A sum of squares for two coupled anharmonic coordinates

(a) A particle in two dimensions has H = −∇² + V with V = x⁴/4 − x²y²/4 + 4y⁴ + 2x² (ħ²/2m = 1). E₀ is its lowest energy. Enclose E₀ between a sum of squares and a Gaussian.
(b) As in (a), with V = x⁴/4 − x²y² + 4y⁴ + 2x².
(c) As in (a), with V = x⁴/4 − 2x²y² + 4y⁴ + 2x².

Bounds are rounded outwards (lower ones down, upper ones up). Gaps and percentages come from the rounded numbers as printed.

(a) For any real vector field W, H = ΣAᵢ†Aᵢ + U with Aᵢ = ∂ᵢ + Wᵢ and U = V + div W − |W|². So E₀ ≥ min U.

W = (3x/2, 3y/2) has div W = 3 and |W|² = 9x²/4 + 9y²/4, so
  U = x⁴/4 − x²y²/4 + 4y⁴ − x²/4 − 9y²/4 + 3
    = (1/4)(x² − y²/2 − 1/2)² + (63/16)(y² − 19/63)² + 325/126
and E₀ ≥ 325/126 > 2.57.

Upper bound. Let ψ² be Gaussian with variances (α, β) and mean 0, so that its kinetic energy is 1/(4α) + 1/(4β). Here ⟨V⟩ = 3α²/4 − αβ/4 + 12β² + 2α. With α = 1/3 and β = 1/4, E₀ ≤ (3/4 + 1) + (1/12 − 1/48 + 3/4 + 2/3) = 155/48 < 3.23.

So 2.57 ≤ E₀ ≤ 3.23, a gap of 21% of the zero-point energy. Numerically (uncertified) E₀ ≈ 3.162. On the same scale the lower bound misses it by 19%, and the upper by 2.2%.

(b) W = (4x/3, 4y/3) has div W = 8/3 and |W|² = 16x²/9 + 16y²/9, so
  U = x⁴/4 − x²y² + 4y⁴ + 2x²/9 − 16y²/9 + 8/3
    = (1/4)(x² − 2y² + 4/9)² + 3(y² − 2/9)² + 200/81
and E₀ ≥ 200/81 > 2.46.

Upper bound. Here ⟨V⟩ = 3α²/4 − αβ + 12β² + 2α. With α = 1/3 and β = 1/4, E₀ ≤ (3/4 + 1) + (1/12 − 1/12 + 3/4 + 2/3) = 19/6 < 3.17.

So 2.46 ≤ E₀ ≤ 3.17, a gap of 23% of the zero-point energy. Numerically (uncertified) E₀ ≈ 3.104. On the same scale the lower bound misses it by 21%, and the upper by 2.1%.

(c) W = (9x/8, 3y/2) has div W = 21/8 and |W|² = 81x²/64 + 9y²/4, so
  U = x⁴/4 − 2x²y² + 4y⁴ + 47x²/64 − 9y²/4 + 21/8
    = (1/4)(x² − 4y² + 37/32)² + 5x²/32 + y²/16 + 9383/4096
and E₀ ≥ 9383/4096 > 2.290.

Upper bound. Here ⟨V⟩ = 3α²/4 − 2αβ + 12β² + 2α. With α = 1/3 and β = 1/4, E₀ ≤ (3/4 + 1) + (1/12 − 1/6 + 3/4 + 2/3) = 37/12 < 3.084.

So 2.290 ≤ E₀ ≤ 3.084, a gap of 26% of the zero-point energy. Numerically (uncertified) E₀ ≈ 3.0171. On the same scale the lower bound misses it by 24%, and the upper by 2.2%.